Stretching zero-point energy of trifluoroarsine

Consider the 3 bonds of trifluoroarsine (SMILES F[As](F)F), leaving out all other motion: 1, 2 and 3 are As–F (1.730 Å, a = 1.87 Å⁻¹). With Δrᵢ a bond's extension and aᵢ its Morse parameter, let xᵢ = aᵢΔrᵢ ∈ ℝ, pᵢ = −i∂/∂xᵢ and yᵢ = 1 − exp(−xᵢ). Wilson's kinetic matrix and B3LYP/def2-TZVPP force constants, rounded and without couplings under 0.4%, give symmetric matrices g and f. In cm⁻¹, H = p·gp + y·fy, with

p·gp = 3.89(p₁² + p₂² + p₃²) − 0.17(p₁p₂ + p₁p₃ + p₂p₃),
y·fy = 30900(y₁² + y₂² + y₃²) + 3500(y₁y₂ + y₁y₃ + y₂y₃).

Bound its lowest eigenvalue E. All claims are about this model, not about experiment.

Bounds, including any figure marked "at least" or "at most", are rounded outwards (lower ones down, upper ones up); within lower bounds, ε and d·η/2 are rounded up, and the bonds' energies down, while the full N is shrunk slightly. The percentages below come from the printed numbers.

Uncoupled, each bond would be a Morse oscillator with energy √(gᵢᵢfᵢᵢ) − gᵢᵢ/4, in all 3·345.728 = 1037.184. Since |2gᵢⱼpᵢpⱼ| ≤ ε(gᵢᵢpᵢ² + gⱼⱼpⱼ²) for ε = |gᵢⱼ|/√(gᵢᵢgⱼⱼ), and likewise for f, paying for the cross terms leaves the shares (0.956, 0.956, 0.956) of the gᵢᵢ and (0.886, 0.886, 0.886) of the fᵢᵢ. So E ≥ 3·318.15 = 954.45, and with one quantum in bond 1 the next level is at least 1585.17.

Completing a square with any vector field F(x) gives p·gp ≥ div F − F·g⁻¹F. Take F = N(y − η) for a matrix N with diagonal d, so that div F = Σdᵢ(1 − yᵢ), and put η = f⁻¹d/2. What remains is a quadratic form, and

E ≥ tr N − d·η/2 whenever f − Nᵀg⁻¹N ⪰ 0.

For N = diag(340.3, 340.3, 340.3) that matrix has the pivots 1100, 33.5, 25.3, and E ≥ 1020.9 − 2.53. The choice N = √(gf) makes the matrix vanish. Its trace is half the sum of the harmonic frequencies 680.8, 680.8, 715.5, which before their rounding is at least 1038.5234. It has d = (346.17, 346.17, 346.17) and η = (0.00503, 0.00503, 0.00503), whose unrounded values give d·η/2 ≤ 2.6128. A rounded version that passes the test exactly is N = [346.16, 5.78, 5.78; 5.78, 346.16, 5.78; 5.78, 5.78, 346.16], which gives 1035.867.

From above, take the product of exp(−bᵢ(1 − mᵢ)xᵢ + bᵢyᵢ), with b = (89.13, 89.13, 89.13) and means ⟨y⟩ = m = (0.00504, 0.00504, 0.00504). Its energy is 517.45 (kinetic) + 517.41 (variances) + 2.62 (m·fm). Ritz's method multiplies it by polynomials in y. Each distance below is to the best opposite bound, 1035.913821 or 1035.913825, relative to the anharmonic correction 2.6128.

method | bound | distance | time
N diagonal | ≥ 1018.37 | 671% | 20 ms
N full (9 entries) | ≥ 1035.9106 | 0.12% | 3 ms
degree 0 (1 function) | ≤ 1037.5 | 61% | 20 ms
degree 2 (10 functions) | ≤ 1035.9233 | 0.36% | 20 ms
degree 4 (35 functions) | ≤ 1035.913886 | 0.0025% | 30 ms
degree 6 (84 functions) | ≤ 1035.913825 | 0.00015% | 30 ms

Temple's inequality, with the variance 0.001187 at degree 6 and the next level's bound 1585.17, gives E ≥ 1035.913821. That beats the full N. So 1035.913821 ≤ E ≤ 1035.913825 for trifluoroarsine, and the uncoupled value is too high by at least 1.2.

Relative to the diagonal, bonds 1 and 2 are coupled by −0.022 in g and 0.057 in f, and their y's have correlation −0.038 in the Ritz state. Ignoring it in every pair costs at most 18 from below (N diagonal) and at most 1.6 from above (a product).

Gaps and ratios use the printed bounds unless stated. Intermediate decimals and uncertified values are each rounded from full precision. The final lower bound is from Temple's inequality. The rounded N that is printed proves less.